# Selected configuration interaction with a rigorous bound on everything left out: 6 electrons in 5 orbitals of formyl fluoride

Formyl fluoride (CHFO, SMILES O=CF). Bond lengths in Å: O–C 1.17; C–H 1.10. We keep 6 electrons in 5 localized RHF/def2-SVP orbitals, and freeze the other 18. Filled in the mean field: 1 = p(F), 2 = π(O–C), 3 = σ(C–H). Empty: 4 = σ*(C–H), 5 = π*(O–C). The exchange integrals (pq|pq) listed below are rounded up, to keep the repulsion positive.

H = Σ h_pq E_pq + ½ Σ (pq|rs) (E_pq E_rs − δ_qr E_ps), where E_pq = a†_p↑ a_q↑ + a†_p↓ a_q↓. It is defined by these rounded integrals, in millihartree, with h_pq = h_qp and (pq|rs) = (qp|rs) = (rs|pq). Any others are zero.
h11 = −2711, h22 = −2442, h33 = −2842, h44 = −1903, h55 = −2255, h12 = −78, h15 = −2, h25 = 185, h34 = −263
(11|11) = 860, (11|22) = 273, (11|33) = 305, (11|44) = 305, (11|55) = 355, (22|22) = 608, (22|33) = 358, (22|44) = 360, (22|55) = 530, (33|33) = 724, (33|44) = 646, (33|55) = 455, (44|44) = 632, (44|55) = 444, (55|55) = 560
(12|12) = 5, (13|13) = 2, (14|14) = 2, (15|15) = 38, (23|23) = 12, (24|24) = 9, (25|25) = 152, (34|34) = 153, (35|35) = 38, (45|45) = 26
(11|12) = −2, (11|15) = 118, (11|25) = −54, (11|34) = 49, (22|12) = −13, (22|15) = −44, (22|25) = 96, (22|34) = 74, (33|12) = 17, (33|15) = −30, (33|25) = −98, (33|34) = 27, (44|12) = 15, (44|15) = −27, (44|25) = −85, (44|34) = 5, (55|12) = 4, (55|15) = −36, (55|25) = −11, (55|34) = 107
(12|15) = −4, (12|25) = −24, (12|34) = 6, (13|14) = 1, (13|23) = 4, (13|24) = 2, (13|35) = −7, (13|45) = −5, (14|23) = 2, (14|24) = 2, (14|35) = −4, (14|45) = −4, (15|25) = −3, (15|34) = −11, (23|24) = 8, (23|35) = −20, (23|45) = −15, (24|35) = −15, (24|45) = −13, (25|34) = −34, (35|45) = 27

Proved bounds are rounded outwards, and the gaps between them come from the printed numbers. Means, estimates and other approximate numbers below are rounded one at a time, so a list of them can miss its exact total in the last digit, and one that shows as zero may just be small.

Let E be the lowest energy of 6 electrons with total spin 0. Diagonalizing H among a few configurations gives an upper bound, and second-order perturbation theory estimates what the others add. The aim is to turn that estimate into a lower bound, without using any matrix element between two of the others. Write n1 = E_11, T12 = E_12 + E_21 and so on.

## A cheap bound that depends only on the occupations

Let δn = n − (2, 2, 2, 0, 0), and let X_pq be δn_p for p = q and T_pq for p < q. Let W = ½ Σ (pq|rs) X_pq X_rs, summed over p ≤ q and r ≤ s. Then H − W is a one-electron operator, which is h plus the mean field's Hartree potential, less its Hartree energy and the self-interaction ½ Σ (pr|rq) E_pq:
H − W = −10484 − 288.5 δn1 − 357 δn2 − 532.5 δn3 + 308 δn4 + 18 δn5 − 68 T12 + 62.5 T15 + 49 T25 + 3 T34
Completing the square on each T in W leaves a screened repulsion between the δn alone. Rounded, with its diagonal lowered until an exact Cholesky factorization shows that W − W′ is a sum of squares, it is
W′ = 211 δn1² + 221.5 δn2² + 312.5 δn3² + 276.5 δn4² + 229.5 δn5² + 407 δn1 δn2 + 383 δn1 δn3 + 385 δn1 δn4 + 423 δn1 δn5 + 379 δn2 δn3 + 388 δn2 δn4 + 437 δn2 δn5 + 560 δn3 δn4 + 415 δn3 δn5 + 421 δn4 δn5
Squaring a_p ± a_q and its adjoint shows that ±T_pq is at most n_p + n_q, at most 4 − n_p − n_q, and so at most 2. Bound each T in H − W by the first of these if the mean field puts fewer than two electrons in p and q, by the second if it puts more, and otherwise by 2. Then H ≥ M, where
M = −10713 − 220.5 δn1 − 289 δn2 − 532.5 δn3 + 308 δn4 + 18 δn5 + W′

From here on, write the occupations in a row, and measure energies from that of the mean-field determinant 22200, which is −10092. M is −621 there, so it is a poor bound by itself. But it is positive for most occupations, and only five of the 45 ways to occupy the orbitals with this spin have M ≤ 0:
22200: −621, 21201: −300, 12201: −365, 11202: −38, 02202: −74

## Completing the square on the coupling

Let P project on some chosen occupations, with all their spin couplings, and Q on the rest. Take an energy L below the M of all the rest, and let D = Q (M − L) Q and C = Q H P. Then
H − L = (D + C)† D⁻¹ (D + C) + Q (H − M) Q + [P (H − L) P − C† D⁻¹ C].
The first two terms are nonnegative, so E ≥ L whenever the small matrix in brackets is. That matrix is second-order perturbation theory, with M in its denominators in place of the true energies. In each round below, the matrix in brackets was checked to be positive in exact arithmetic, and the upper bound, which is the lowest eigenvalue of PHP rounded up, was checked too. We stop if the two bounds differ by less than 1 millihartree plus 12% of the upper bound's size. Start with P as the occupations just listed.

## Round 1

P has five states. The upper bound is −0.8, and the highest L that works is −161.2. The lowest eigenvector x of the matrix in brackets has its main weights of about 0.96 on 22200 and 0.04 on 21201.
For the main occupations outside P, the table shows the length v of the part of Hx that has them, the mean energy H̄ of that part, and how much it lowers the energy of x in perturbation theory and in the bound. The table has up to ten of them, those for which its last column is largest.

| occupations | v | H̄ | M | v²/(H̄ − L) | v²/(M − L) |
| --- | --- | --- | --- | --- | --- |
| 22110 | 11.2 | 1021 | 248.5 | 0.1 | 0.3 |
| 22020 | 149.5 | 1800 | 1176 | 11.4 | 16.7 |
| 22002 | 32.2 | 1546 | 988 | 0.6 | 0.9 |
| 21111 | 66.7 | 1461 | 566.5 | 2.7 | 6.1 |
| 21021 | 30.5 | 2343 | 1491 | 0.4 | 0.6 |
| 20220 | 12.5 | 2106 | 1013 | 0.1 | 0.1 |
| 20202 | 182.9 | 924 | 49 | 30.8 | 159.1 |
| 20112 | 10.0 | 1928 | 912.5 | 0.0 | 0.1 |
| 12111 | 15.6 | 1611 | 508.5 | 0.1 | 0.4 |
| 11112 | 6.7 | 1917 | 832.5 | 0.0 | 0.0 |

Summed over everything outside P, with unrounded values, the energy of x is lowered by about 46.4 in perturbation theory and by 184.5 in the bound.
In the table, the difference is largest for 20202, so move that into P.

## Round 2

P has six states. The upper bound is −26.4, and the highest L that works is −52.2. The lowest eigenvector x of the matrix in brackets has its main weights of about 0.97 on 22200 and 0.03 on 20202.

| occupations | v | H̄ | M | v²/(H̄ − L) | v²/(M − L) |
| --- | --- | --- | --- | --- | --- |
| 22110 | 3.9 | 1021 | 248.5 | 0.0 | 0.1 |
| 22020 | 150.7 | 1800 | 1176 | 12.3 | 18.5 |
| 22002 | 34.2 | 1546 | 988 | 0.7 | 1.1 |
| 21111 | 55.0 | 1401 | 566.5 | 2.1 | 4.9 |
| 21021 | 7.5 | 2343 | 1491 | 0.0 | 0.0 |
| 20220 | 5.6 | 2106 | 1013 | 0.0 | 0.0 |
| 20112 | 8.6 | 1928 | 912.5 | 0.0 | 0.1 |
| 20022 | 24.7 | 2690 | 1834 | 0.2 | 0.3 |
| 12111 | 18.6 | 1592 | 508.5 | 0.2 | 0.6 |
| 11112 | 4.2 | 1934 | 832.5 | 0.0 | 0.0 |

Summed over everything outside P, with unrounded values, the energy of x is lowered by about 15.6 in perturbation theory and by 25.7 in the bound.
In the table, the difference is largest for 22020 and 21111, so move those into P.

## Round 3

P has nine states. The upper bound is −40.8, and the highest L that works is −43.7. The lowest eigenvector x of the matrix in brackets has its main weights of about 0.96 on 22200 and 0.03 on 20202.

Summed over everything outside P, with unrounded values, the energy of x is lowered by about 1.6 in perturbation theory and by 2.8 in the bound.
The two bounds are now close, so stop here.

## Result

So −10135.7 ≤ E ≤ −10132.8 is proved for this Hamiltonian. The window is 2.9 millihartree wide, against the 40.8 by which the upper bound lies below the mean-field determinant. Diagonalizing in floating point gives E ≈ −10134.5, which isn't part of the proof.

# The same method for 6 electrons in 5 orbitals of formyl fluoride with its C–H bond stretched to 1.45 Å

Formyl fluoride (CHFO, SMILES O=CF), with its C–H bond stretched from 1.10 to 1.45 Å. Bond lengths in Å: O–C 1.17. We keep 6 electrons in 5 localized RHF/def2-SVP orbitals, and freeze the other 18. Filled in the mean field: 1 = p(F), 2 = π(O–C), 3 = σ(C–H). Empty: 4 = σ*(C–H), 5 = π*(O–C). The exchange integrals (pq|pq) listed below are rounded up, to keep the repulsion positive.

H = Σ h_pq E_pq + ½ Σ (pq|rs) (E_pq E_rs − δ_qr E_ps), where E_pq = a†_p↑ a_q↑ + a†_p↓ a_q↓. It is defined by these rounded integrals, in millihartree, with h_pq = h_qp and (pq|rs) = (qp|rs) = (rs|pq). Any others are zero.
h11 = −2687, h22 = −2402, h33 = −2516, h44 = −1965, h55 = −2190, h12 = −73, h15 = −9, h25 = 158, h34 = −304
(11|11) = 862, (11|22) = 273, (11|33) = 288, (11|44) = 295, (11|55) = 356, (22|22) = 613, (22|33) = 332, (22|44) = 337, (22|55) = 529, (33|33) = 614, (33|44) = 569, (33|55) = 419, (44|44) = 574, (44|55) = 412, (55|55) = 560
(12|12) = 5, (13|13) = 2, (14|14) = 3, (15|15) = 38, (23|23) = 11, (24|24) = 9, (25|25) = 150, (34|34) = 158, (35|35) = 35, (45|45) = 26
(11|12) = −3, (11|15) = 118, (11|25) = −54, (11|34) = 58, (22|12) = −13, (22|15) = −44, (22|25) = 98, (22|34) = 82, (33|12) = 15, (33|15) = −26, (33|25) = −85, (33|34) = 34, (44|12) = 12, (44|15) = −22, (44|25) = −71, (44|34) = 4, (55|12) = 5, (55|15) = −37, (55|25) = −13, (55|34) = 120
(12|15) = −4, (12|25) = −24, (12|34) = 6, (13|14) = 1, (13|23) = 3, (13|24) = 2, (13|35) = −6, (13|45) = −5, (14|23) = 2, (14|24) = 2, (14|35) = −4, (14|45) = −4, (15|25) = −3, (15|34) = −12, (23|24) = 8, (23|35) = −18, (23|45) = −15, (24|35) = −14, (24|45) = −12, (25|34) = −36, (35|45) = 28

Let E be the lowest energy of 6 electrons with total spin 0.

## A cheap bound that depends only on the occupations

Let δn = n − (2, 2, 2, 0, 0), and let X_pq be δn_p for p = q and T_pq for p < q. Let W = ½ Σ (pq|rs) X_pq X_rs, summed over p ≤ q and r ≤ s. Then H − W is a one-electron operator, which is h plus the mean field's Hartree potential, less its Hartree energy and the self-interaction ½ Σ (pr|rq) E_pq:
H − W = −9978 − 296 δn1 − 360 δn2 − 458 δn3 + 52 δn4 + 13.5 δn5 − 68 T12 + 63.5 T15 + 50.5 T25 + 6.5 T34
Completing the square on each T in W leaves a screened repulsion between the δn alone. Rounded, with its diagonal lowered until an exact Cholesky factorization shows that W − W′ is a sum of squares, it is
W′ = 209.5 δn1² + 220 δn2² + 269.5 δn3² + 256.5 δn4² + 223 δn5² + 392 δn1 δn2 + 349 δn1 δn3 + 365 δn1 δn4 + 408 δn1 δn5 + 350 δn2 δn3 + 365 δn2 δn4 + 429 δn2 δn5 + 505 δn3 δn4 + 380 δn3 δn5 + 396 δn4 δn5
Squaring a_p ± a_q and its adjoint shows that ±T_pq is at most n_p + n_q, at most 4 − n_p − n_q, and so at most 2. Bound each T in H − W by the first of these if the mean field puts fewer than two electrons in p and q, by the second if it puts more, and otherwise by 2. Then H ≥ M, where
M = −10219 − 228 δn1 − 292 δn2 − 458 δn3 + 52 δn4 + 13.5 δn5 + W′

From here on, write the occupations in a row, and measure energies from that of the mean-field determinant 22200, which is −9585. M is −634 there, so it is a poor bound by itself. But it is positive for most occupations, and only nine of the 45 ways to occupy the orbitals with this spin have M ≤ 0:
22200: −634, 22110: −103, 22101: −50, 21210: −178.5, 21201: −314.5, 12210: −253, 12201: −368, 11202: −47.5, 02202: −53

## Completing the square on the coupling

In each round below, the matrix in brackets was checked to be positive in exact arithmetic, and the upper bound, which is the lowest eigenvalue of PHP rounded up, was checked too. Start with P as the occupations just listed.

## Round 1

P has nine states. The upper bound is −0.8, and the highest L that works is −183.0. The lowest eigenvector x of the matrix in brackets has its main weights of about 0.95 on 22200 and 0.04 on 21201.

| occupations | v | H̄ | M | v²/(H̄ − L) | v²/(M − L) |
| --- | --- | --- | --- | --- | --- |
| 22020 | 155.3 | 1112 | 470 | 18.6 | 36.9 |
| 22002 | 28.6 | 1308 | 759 | 0.5 | 0.9 |
| 21111 | 72.2 | 1153 | 217.5 | 3.9 | 13.0 |
| 21021 | 30.6 | 1656 | 791.5 | 0.5 | 1.0 |
| 20220 | 12.5 | 1581 | 500 | 0.1 | 0.2 |
| 20202 | 182.3 | 937 | 33 | 29.7 | 153.9 |
| 20112 | 7.6 | 1609 | 566 | 0.0 | 0.1 |
| 12111 | 17.6 | 1283 | 163 | 0.2 | 0.9 |
| 12021 | 7.0 | 1719 | 736 | 0.0 | 0.1 |
| 11112 | 7.3 | 1596 | 484.5 | 0.0 | 0.1 |

Summed over everything outside P, with unrounded values, the energy of x is lowered by about 53.7 in perturbation theory and by 207.1 in the bound.
In the table, the difference is largest for 20202, so move that into P.

## Round 2

P has ten states. The upper bound is −25.4, and the highest L that works is −84.8. The lowest eigenvector x of the matrix in brackets has its main weights of about 0.97 on 22200 and 0.02 on 20202.

| occupations | v | H̄ | M | v²/(H̄ − L) | v²/(M − L) |
| --- | --- | --- | --- | --- | --- |
| 22020 | 157.0 | 1112 | 470 | 20.6 | 44.4 |
| 22002 | 30.5 | 1308 | 759 | 0.7 | 1.1 |
| 21111 | 59.2 | 1106 | 217.5 | 2.9 | 11.6 |
| 21021 | 6.7 | 1656 | 791.5 | 0.0 | 0.1 |
| 20220 | 6.2 | 1581 | 500 | 0.0 | 0.1 |
| 20112 | 13.5 | 1609 | 566 | 0.1 | 0.3 |
| 20022 | 23.8 | 2015 | 1141 | 0.3 | 0.5 |
| 12111 | 21.1 | 1268 | 163 | 0.3 | 1.8 |
| 11220 | 3.7 | 1439 | 377.5 | 0.0 | 0.0 |
| 11112 | 5.0 | 1613 | 484.5 | 0.0 | 0.0 |

Summed over everything outside P, with unrounded values, the energy of x is lowered by about 25.0 in perturbation theory and by 59.9 in the bound.
In the table, the difference is largest for 22020 and 21111, so move those into P.

## Round 3

P has 13 states. The upper bound is −49.2, and the highest L that works is −54.3. The lowest eigenvector x of the matrix in brackets has its main weights of about 0.95 on 22200, 0.02 on 22020 and 0.03 on 20202.

Summed over everything outside P, with unrounded values, the energy of x is lowered by about 2.3 in perturbation theory and by 5.2 in the bound.
The two bounds are now close, so stop here.

## Result

So −9639.3 ≤ E ≤ −9634.2 is proved for this Hamiltonian. The window is 5.1 millihartree wide, against the 49.2 by which the upper bound lies below the mean-field determinant. Diagonalizing in floating point gives E ≈ −9636.6, which isn't part of the proof.